The ²D terms of f¹¹ with contact repulsion: a test of Hund's first rule by pair counting

Eleven spin-½ fermions occupy the 14 states of one l = 3 shell, without spin–orbit coupling. With n_λ the number of pairs of orbital angular momentum λ,
H = 100 n₀ + 27 n₂ + 18 n₄ + 23 n₆,
scaled and rounded from a contact repulsion. Bound E, the lowest of the two ²D terms, and compare it with the term that Hund's rules pick.

Bounds are rounded outwards (lower ones down, upper ones up), and the distance to Hund's term up. The percentage comes from the printed numbers.

Hund's term ⁴I occurs once and contains the determinant with m = 3, …, −3 up and m = 3, 2, 1, 0 down. That has n₀ = 4/7, n₁ = 36/7, n₂ = 20/7, n₃ = 38/3, n₄ = 36/7, n₅ = 445/21 and n₆ = 52/7, so E(⁴I) ≈ 397.71.

Minimizing ⟨H⟩ over mean n_λ ≥ 0, under conditions that every state obeys, bounds E from below. Of the 55 pairs, spin 1/2 makes Y = n₁ + n₃ + n₅ = S(S + 1)/2 + 3·11·9/8 = 75/2 triplets. L = 2 fixes X = 2 n₁ + 6 n₂ + 12 n₃ + 20 n₄ + 30 n₅ + 42 n₆ at 6 + 11·9·12 = 1194. So E ≥ 315.0, at n₃ = 281/18, n₄ = 35/2 and n₅ = 197/9. The squares of the charge and spin multipoles of rank k ≤ 6 can't be negative: G_k = 11 + 2 Σ R_k n_λ ≥ 0 and G′_k = 33 + 2 (Σ_(λ odd) − 3 Σ_(λ even)) R_k n_λ ≥ 0, with the 6j symbol R_k = 7(−1)^λ{3 3 λ; 3 3 k}. The three holes form pairs too. In a channel of w = 2λ + 1 (singlet) or 3(2λ + 1) (triplet) states, reordering the operators counts h_λ = n_λ + w(1 − 2·11/14) ≥ 0 of them, so n₀ ≥ 4/7, n₁ ≥ 36/7, n₂ ≥ 20/7, n₃ ≥ 12, n₄ ≥ 36/7, n₅ ≥ 132/7 and n₆ ≥ 52/7. With v particles unpaired (the seniority), the quasi-spin Casimir gives n₀ = (11 − v)(5 − v)/28. Only v = 3 occurs here, so n₀ = 4/7.

Each step imposes the violated condition that raises the bound most. Only the closest runners-up are named, and bounds come from the unrounded minima.
1. Imposing n₀ ≥ 4/7 gives E ≥ 361.8, at n₀ = 4/7, n₃ = 629/42, n₄ = 237/14 and n₅ = 473/21. In its place, G′₄ (which was −35) would give 358.8, n₆ ≥ 52/7 would give 352.1 and n₂ ≥ 20/7 would give 340.7.
2. G′₄ = 33 − (198 n₀ − 11 n₁ − 99 n₂ + 11 n₃ + 97 n₄ + 17 n₅ + 9 n₆)/33 is −36.8 there. Imposing G′₄ ≥ 0 gives E ≥ 408.8, at n₀ = 4/7, n₁ ≈ 17.01, n₄ = 414/55, n₅ = 717/35 and n₆ ≈ 9.40. In its place, n₆ ≥ 52/7 would give 399.0, n₂ ≥ 20/7 would give 387.5 and G₂ (which was −29) would give 380.3.
3. Imposing n₃ ≥ 12 gives E ≥ 415.4, at n₀ = 4/7, n₁ = 723/70, n₃ = 12, n₄ = 342/55, n₅ = 531/35 and n₆ ≈ 10.71. In its place, G₃ (which was −22) would give 414.8.
4. Imposing n₂ ≥ 20/7 gives E ≥ 417.4, at n₀ = 4/7, n₁ = 363/70, n₂ = 20/7, n₃ = 12, n₄ ≈ 8.09, n₅ = 711/35 and n₆ ≈ 5.98. In its place, n₅ ≥ 132/7 would give 416.8.
5. Imposing n₆ ≥ 52/7 gives E ≥ 424.7, at n₀ = 4/7, n₂ = 20/7, n₃ = 131/6, n₄ = 93/14, n₅ = 47/3 and n₆ = 52/7. In its place, G₂ (which was −2.3) would give 420.6.
6. Imposing n₁ ≥ 36/7 gains nothing, but moves the minimum to n₀ = 4/7, n₁ = 36/7, n₂ = 20/7, n₃ = 83/6, n₄ = 93/14, n₅ = 389/21 and n₆ = 52/7.
7. Imposing n₅ ≥ 132/7 gains nothing, but moves the minimum to n₀ = 4/7, n₁ = 201/35, n₂ = 20/7, n₃ = 129/10, n₄ = 93/14, n₅ = 132/7 and n₆ = 52/7.
Now all 19 hold. The linear program's multipliers give a certificate, in which no term after the first is negative in this sector. Using Σ n_λ = 55,
H = 2973/7 + 82 h₀ + 9 h₂ + 5 h₆ − 18 (Y − 75/2) ≥ 2973/7.

The best ²D vector in 15 determinants, with n_λ ≈ 0.57, 5.82, 2.86, 12.79, 6.64, 18.90, 7.43, gives E ≤ 424.8, so the linear program (4 ms) is sharp up to rounding. The sum rules alone missed by 405% of 27.1, that vector's distance to ⁴I.
So 26.9 ≤ E − E(⁴I) ≤ 27.1. The ²D terms obey Hund's first rule, as is proved from step 2 on.

Lower and upper bounds on the lowest term of each of these types, measured from ⁴I:
term | how many | linear program | at most
²P | 1 | 26.9 | 33.5
²D | 2 | 26.9 | 27.1
²F | 2 | 26.9 | 36.4
²G | 2 | 26.9 | 27.7
²H | 2 | 26.9 | 29.3
²I | 1 | 27.5 | 32.5
²K | 1 | 30.7 | 30.9
²L | 1 | 34.4 | 34.6